Thermal magnetization of the spin-½ transverse-field Ising antiferromagnet on the two-sided comb at T = 5

The infinite two-sided comb has sites A, B and C in each cell (x). With a bare letter meaning cell 0, the bonds of type 1 are the translates of A–A(1); those of type 2 are the translates of A–B and A–C. Each site has Pauli matrices X, Y, Z, and H is the sum of XᵢXⱼ over bonds of type 1, (1/2) XᵢXⱼ over bonds of type 2 and −Zᵢ over sites. Bound ⟨Z₁⟩, where spin 1 is on A, in any equilibrium state at temperature T = 5 that has all of H's symmetries.

Bounds are rounded outwards (lower ones down, upper ones up), unless marked "about". Gaps come from the printed numbers.

In equilibrium no local operator a can lower the free energy, which gives the energy–entropy balance ⟨a†[H,a]⟩/T ≥ ⟨a†a⟩ ln(⟨a†a⟩/⟨aa†⟩). The right side is convex, and so at least its tangent (1 + t)⟨a†a⟩ − c⟨aa†⟩ whenever c ≥ eᵗ.

Number the nearby sites 2 = A(1), 3 = A(−1), 4 = B, 5 = C, 6 = A(2), 7 = B(1), 8 = C(1). Then [H, X₁] = −2iY₁ and [H, Z₁] = −2iY₁X₂ − 2iY₁X₃ − iY₁X₄ − iY₁X₅, and so on. Symmetry, with complex conjugation, reduces the averages needed below to m₁ = ⟨Z₁⟩, m₂ = ⟨X₁X₂⟩ and m₃ = ⟨X₁X₄⟩. Each inequality is scaled to whole numbers.

For a lower bound:
a = X₂ has ⟨a†a⟩ = 1, ⟨aa†⟩ = 1 and ⟨a†[H,a]⟩ = 2m₁, and with t = 0, c = 1 gives m₁ ≥ 0.
So m₁ ≥ 0.

For an upper bound:
a = X₂ − iY₂ has ⟨a†a⟩ = 2 + 2m₁, ⟨aa†⟩ = 2 − 2m₁ and ⟨a†[H,a]⟩ = 4 + 4m₁ − 4m₂ − 2m₃, and with t = 1, c = 11/4 gives 23 − 87m₁ − 8m₂ − 4m₃ ≥ 0.
As no m exceeds 1 in size, m₁ ≤ 35/87, about 0.402.

Imposing this for every a on k connected sites, at 12 equally spaced t up to ±0.6875, with stationarity and positive density matrices on k + 1 sites, is a semidefinite program. Gaps are relative to a 14-site cluster's uncertified 0.19.
k | shapes of k sites | unknown averages | m₁ ≥ | m₁ ≤ | gap | time
1 | 2 | 8 | 0.094 | 0.328 | 123% | 0.3 s
2 | 2 | 34 | 0.155 | 0.225 | 37% | 0.3 s
3 | 3 | 187 | 0.167 | 0.216 | 26% | 2 s

At k = 3, the range is [−0.888, 0.888] without the balance inequalities, [0.166, 0.296] with only the negative t, [0.143, 0.217] with only the positive t, and [0.166, 0.217] with four t up to ±0.5625. Leaving out stationarity gives [0.161, 0.222]. At other temperatures, with the t spaced to suit, it is [0.048, 0.052] at T = 20, [0.092, 0.105] at T = 10, [0.264, 0.415] at T = 5/2 and [0.343, 0.656] at T = 5/4.